Thermal correlation of the spin-½ XYZ model on the chain with second neighbours at T = 12

The infinite chain with second neighbours has a site at each integer. Sites that differ by 1 share a bond of type 1, and those that differ by 2 share a bond of type 2. Each site has Pauli matrices X, Y, Z, and H is the sum of −XᵢXⱼ + 2 YᵢYⱼ − 4 ZᵢZⱼ over bonds of type 1 and −(1/2) XᵢXⱼ + YᵢYⱼ − 2 ZᵢZⱼ over bonds of type 2. Bound ⟨Z₁Z₂⟩, where spin 1 is on the site at 0 and spin 2 is on the site at 1, in any equilibrium state at temperature T = 12 that has all of H's symmetries.

Bounds are rounded outwards (lower ones down, upper ones up), unless marked "about". Gaps come from the printed numbers.

In equilibrium no local operator a can lower the free energy, which gives the energy–entropy balance ⟨a†[H,a]⟩/T ≥ ⟨a†a⟩ ln(⟨a†a⟩/⟨aa†⟩). The right side is convex, and so at least its tangent (1 + t)⟨a†a⟩ − c⟨aa†⟩ whenever c ≥ eᵗ.

Let spins 3, 4, 5 and 6 be those at positions −1, 2, −2 and 3. Then [H, X₁] = −4iZ₁Y₂ − 4iZ₁Y₃ − 8iY₁Z₂ − 8iY₁Z₃ − 2iZ₁Y₄ − 2iZ₁Y₅ − 4iY₁Z₄ − 4iY₁Z₅ and [H, Z₁] = 2iY₁X₂ + 2iY₁X₃ + 4iX₁Y₂ + 4iX₁Y₃ + iY₁X₄ + iY₁X₅ + 2iX₁Y₄ + 2iX₁Y₅, and so on. Symmetry, with complex conjugation, reduces the averages needed below to m₁ = ⟨Z₁Z₂⟩, m₂ = ⟨X₁X₂⟩, m₃ = ⟨Y₁Y₂⟩, m₄ = ⟨Y₂Y₃⟩, m₅ = ⟨Z₂Z₃⟩, m₆ = ⟨Z₂Z₅⟩, m₇ = ⟨X₂X₃⟩, m₈ = ⟨X₂X₅⟩ and m₉ = ⟨Y₂Y₅⟩. Each inequality is scaled to whole numbers.

For a lower bound:
a = −iY₂ − X₁Z₂ − iY₁ has ⟨a†a⟩ = 3 − 2m₁ + 2m₂ + 2m₃, ⟨aa†⟩ = 3 + 2m₁ − 2m₂ + 2m₃ and ⟨a†[H,a]⟩ = −12 + 36m₁ − 2m₂ − 20m₃ − 8m₄ + 8m₅ − 8m₆ + 10m₇ + 2m₈, and with t = 1/4, c = 9/7 gives −75 + 678m₁ − 440m₂ − 134m₃ − 56m₄ + 56m₅ − 56m₆ + 70m₇ + 14m₈ ≥ 0.
a = −iY₂ + X₁Z₂ + iY₁ − Z₁X₂ has ⟨a†a⟩ = 4 − 4m₁ − 4m₂ − 4m₃, ⟨aa†⟩ = 4 + 4m₁ + 4m₂ − 4m₃ and ⟨a†[H,a]⟩ = −40 + 56m₁ + 44m₂ + 32m₃ − 16m₆ − 4m₈ + 8m₉, and with t = −1/4, c = 11/14 gives −67 + 227m₁ + 206m₂ + 53m₃ − 28m₆ − 7m₈ + 14m₉ ≥ 0.
The positive operator (1 + Z₂Z₅)(1 − Z₁Z₅) gives 1 − m₁ − m₅ + m₆ ≥ 0.
The positive operator (1 − X₂X₃)(1 + Y₂Y₃) gives 1 + m₄ + m₅ − m₇ ≥ 0.
Added with weights 5, 11, 551, 275, these make −286 + 5336m₁ + 66m₂ − 87m₃ − 5m₄ + 4m₅ − 37m₆ + 75m₇ − 7m₈ + 154m₉ ≥ 0. As no m exceeds 1 in size, m₁ ≥ −149/5336, about −0.028.

For an upper bound:
a = −iY₂ + X₁Z₂ − iY₁ + Z₁X₂ has ⟨a†a⟩ = 4 + 4m₁ − 4m₂ + 4m₃, ⟨aa†⟩ = 4 − 4m₁ + 4m₂ + 4m₃ and ⟨a†[H,a]⟩ = 24 + 72m₁ − 20m₂ − 32m₄ + 64m₅ + 16m₆ − 4m₈ − 8m₉, and with t = 2, c = 15/2 gives 60 − 108m₁ + 121m₂ + 54m₃ − 8m₄ + 16m₅ + 4m₆ − m₈ − 2m₉ ≥ 0.
a = −iY₂ − X₁Z₂ + iY₁ + Z₁X₂ has ⟨a†a⟩ = 4 + 4m₁ + 4m₂ − 4m₃, ⟨aa†⟩ = 4 − 4m₁ − 4m₂ − 4m₃ and ⟨a†[H,a]⟩ = 40 + 88m₁ + 52m₂ − 48m₃ + 64m₅ + 16m₆ + 16m₇ + 4m₈ + 8m₉, and with t = 2, c = 15/2 gives 64 − 104m₁ − 113m₂ − 66m₃ + 16m₅ + 4m₆ + 4m₇ + m₈ + 2m₉ ≥ 0.
The positive operator (1 + Y₂Y₃)(1 + Y₁Y₃) gives 1 + 2m₃ + m₄ ≥ 0.
Added with weights 12, 13, 94, these make 1646 − 2648m₁ − 17m₂ − 22m₃ − 2m₄ + 400m₅ + 100m₆ + 52m₇ + m₈ + 2m₉ ≥ 0. As no m exceeds 1 in size, m₁ ≤ 1121/1324, about 0.847.

Imposing this for every a on k connected sites, at 12 equally spaced t up to ±1.375, with stationarity and positive density matrices on k + 1 sites, is a semidefinite program. Gaps are relative to a 14-site cluster's uncertified 0.42.
k | shapes of k sites | unknown averages | m₁ ≥ | m₁ ≤ | gap | time
1 | 1 | 6 | −0.720 | 1.000 | 410% | 0.2 s
2 | 2 | 12 | 0.105 | 0.817 | 170% | 0.2 s
3 | 3 | 120 | 0.234 | 0.693 | 109% | 4 s

At k = 3, the range is [−0.979, 0.982] without the balance inequalities, [0.232, 0.971] with only the negative t, [0.182, 0.694] with only the positive t, and [0.228, 0.844] with four t up to ±1.125. Leaving out stationarity gives [0.231, 0.697]. At other temperatures, with the t spaced to suit, it is [0.079, 0.104] at T = 48, [0.145, 0.262] at T = 24, [0.302, 0.972] at T = 6 and [0.363, 0.975] at T = 3.